Two-sided bounds for a Dirac particle in a charge screened by an exponential cloud

In the continuum in three dimensions (ħ = c = 1, unit mass), the radial Dirac equations are G′ + κG/r = (1 + E − V)F and F′ − κF/r = (1 − E + V)G, with V = −0.95(1/r + 0.01)e^(−0.02r). The less singular solution is taken at r = 0. Bound the lowest level above −1 for κ = −1 (1s1/2), κ = −2 (2p3/2) and κ = 1 (2p1/2). Errors are relative to the binding energy 1 − E.

Bounds are rounded outwards (lower ones down, upper ones up). Errors come from the printed numbers.

Eliminating F shows that Q = ∫[(G′ + κG/r)²/(1 + E − V) + (1 − E + V)G²] dr vanishes on an eigenfunction. Its denominator is positive for E > −1, as V ≤ 0. Completing the square with any guess y(r) for −F/G gives Q ≥ ∫(1 + y²)(L − E)G² dr, where L = V + (1 − y² + y′ − 2κy/r)/(1 + y²). So E ≥ inf L. Since Q falls as E rises, any G with Q < 0 at a trial energy under 1 puts a level below it (Talman's minimax). Averages are taken in G². From a simple start, and with coefficients from convex optimization, each step adds the term that does best and can be rounded and proved in interval arithmetic, with near ties going to the shorter formula. A few of the others, picked by rank, are compared with it, using unrounded and uncertified optima. The tables give L at a few radii, the lower bound's error, and the time to round and prove it. Errors are measured from the middle of a validated node count's interval.

Take κ = −1 (1s1/2). As V ≥ −0.95/r, E ≥ √(1 − 0.95²) ≥ 0.3122 (1.4%).
1. With y = 0.724, L = V + (0.475824 + 1.448/r)/1.524176 ≥ 0.3121, tightest at r = ∞.
2. Adding r/(2 + r) removes 81% of the error. That gain would be 98% as large with e^(−0.5r) and 10% with 1/(0.02 + r). With y = 0.725 − 0.0073r/(2 + r), y′ + 2y/r = 1.45/r − 0.0146(3 + r)/(2 + r)² and L ≥ 0.3199, tightest at r ≈ 0.27 and ∞.
3. Adding r e^(−0.5r) removes 91% of the error. That gain would be 99% as large with e^(−r) and 35% with r/(0.2 + r). With y = 0.72395 − 0.0075r/(2 + r) + 0.0036r e^(−0.5r), y′ + 2y/r = 1.4479/r − 0.015(3 + r)/(2 + r)² + 0.0018(6 − r)e^(−0.5r) and L ≥ 0.32159, tightest at r ≈ 0.64.
4. Adding r/(1 + r²) removes 48% of the error. That gain would be 89% as large with e^(−0.5r) and 14% with r/(0.2 + r). With y = 0.72395 − 0.0076r/(2 + r) + 0.0047r e^(−0.5r) − 0.00089r/(1 + r²), y′ + 2y/r = 1.4479/r − 0.0152(3 + r)/(2 + r)² + 0.00235(6 − r)e^(−0.5r) − 0.00089(3 + r²)/(1 + r²)² and L ≥ 0.321666, tightest at r ≈ 0.27 and 1.2.
A node count gives 0.32174916 < E < 0.32174917.
step | L(0.04) | L(0.25) | L(0.69) | L(1.5) | L(3) | error | time
1 | 0.3222 | 0.3218 | 0.3217 | 0.3217 | 0.3217 | 1.4% | 20 ms
2 | 0.3276 | 0.3200 | 0.3210 | 0.3230 | 0.3251 | 0.27% | 0.1 s
3 | 0.32162 | 0.32162 | 0.32159 | 0.32187 | 0.32340 | 0.023% | 0.3 s
4 | 0.321755 | 0.321671 | 0.321705 | 0.321694 | 0.32291 | 0.012% | 0.4 s
G = r e^(−1.6r) has ⟨V⟩ = −6303744/4173281 ≈ −1.51050 and ⟨1.6²/(1.453 − V)⟩ ≈ 0.96291, whose sum is below −0.547, so E ≤ 0.453 (19%). G = r^0.31 e^(−0.946r) has ⟨V⟩ ≈ −2.889532995 and ⟨(0.69/r + 0.946)²/(1.321758 − V)⟩ ≈ 2.211285591, whose sum is below −0.678242, so E ≤ 0.321758 (0.0013%). The Schrödinger equation gives about 0.5582, rest mass included, which these bounds exclude even without the node count.

Take κ = −2 (2p3/2). As V ≥ −0.95/r, E ≥ √(1 − (0.95/2)²) ≥ 0.8799 (8.7%).
1. With y = 0.253, L = V + (0.935991 + 1.012/r)/1.064009 ≥ 0.8796, tightest at r = ∞.
2. Adding 1/(20 + r) removes 96% of the error. That gain would be 99% as large with e^(−0.05r). With y = 0.2423 + 0.25/(20 + r), y′ + 4y/r = 0.9692/r + 0.25(80 + 3r)/(r(20 + r)²) and L ≥ 0.88905, tightest at r ≈ 3.8 and ∞.
3. Adding r e^(−0.05r) removes 97% of the error. That gain would be 99% as large with r/(400 + r²). With y = 0.2418 + 0.21723/(20 + r) + 0.00054r e^(−0.05r), y′ + 4y/r = 0.9672/r + 0.21723(80 + 3r)/(r(20 + r)²) + 0.000027(100 − r)e^(−0.05r) and L ≥ 0.889456, tightest at r ≈ 4.6.
A node count gives 0.88946942 < E < 0.88946944.
step | L(1) | L(2.5) | L(4.4) | L(7) | L(10) | error | time
1 | 0.8903 | 0.8896 | 0.8894 | 0.8893 | 0.8892 | 8.9% | 30 ms
2 | 0.89267 | 0.88934 | 0.88910 | 0.88960 | 0.89030 | 0.38% | 0.1 s
3 | 0.889472 | 0.889464 | 0.889456 | 0.889473 | 0.889549 | 0.012% | 0.2 s
G = r² e^(−0.53r) has ⟨V⟩ ≈ −0.2422658 and ⟨0.53²/(1.89 − V)⟩ ≈ 0.1322593, whose sum is below −0.11, so E ≤ 0.89 (0.48%). G = r^1.76 e^(−0.475r) has ⟨V⟩ ≈ −0.2469084077 and ⟨(0.24/r + 0.475)²/(1.88947 − V)⟩ ≈ 0.1363778046, whose sum is below −0.11053, so E ≤ 0.88947 (0.00052%).

Take κ = 1 (2p1/2).
1. With y = −1.38 + 1.5r/(0.5 + r), y′ − 2y/r = 2.76/r − 3(1 + 4r)/(1 + 2r)² and L ≥ 0.748, tightest at r ≈ 1.4.
2. Adding r/√(4 + r²) removes 85% of the error. That gain would be 95% as large with e^(−0.5r). With y = −1.38 + 1.06r/(0.5 + r) + 0.498r/√(4 + r²), y′ − 2y/r = 2.76/r − 2.12(1 + 4r)/(1 + 2r)² − 0.996(2 + r²)/(4 + r²)^(3/2) and L ≥ 0.809, tightest at r ≈ 0.66 and 2.8.
3. Adding r e^(−5r) removes 40% of the error. That gain would be 94% as large with 1/(0.2 + r). With y = −1.38 + 1.03r/(0.5 + r) + 0.519r/√(4 + r²) − 0.31r e^(−5r), y′ − 2y/r = 2.76/r − 2.06(1 + 4r)/(1 + 2r)² − 1.038(2 + r²)/(4 + r²)^(3/2) + 0.31(1 + 5r)e^(−5r) and L ≥ 0.8132, tightest at r ≈ 0.20, 0.56 and 2.7.
A node count gives 0.81951 < E < 0.81952.
step | L(0.1) | L(0.82) | L(2.1) | L(4) | L(7) | error | time
1 | 1.229 | 0.785 | 0.766 | 0.828 | 0.881 | 40% | 0.1 s
2 | 0.934 | 0.812 | 0.813 | 0.816 | 0.848 | 5.8% | 0.3 s
3 | 0.8154 | 0.8149 | 0.8155 | 0.8208 | 0.8526 | 3.5% | 0.4 s
G = r² e^(−0.79r) has ⟨V⟩ ≈ −0.36576 and ⟨(3/r − 0.79)²/(1.858 − V)⟩ ≈ 0.22287, whose sum is below −0.142, so E ≤ 0.858 (21%). G = r^0.56 e^(−0.387r) has ⟨V⟩ ≈ −0.647024 and ⟨(1.56/r − 0.387)²/(1.823 − V)⟩ ≈ 0.469977, whose sum is below −0.177, so E ≤ 0.823 (1.9%).

Without the node counts, the best bounds above put E(−2) − E(−1) between 0.56769 and 0.56781, and E(1) − E(−2) between −0.0763 and −0.0664, which fixes the sign of this spin–orbit splitting.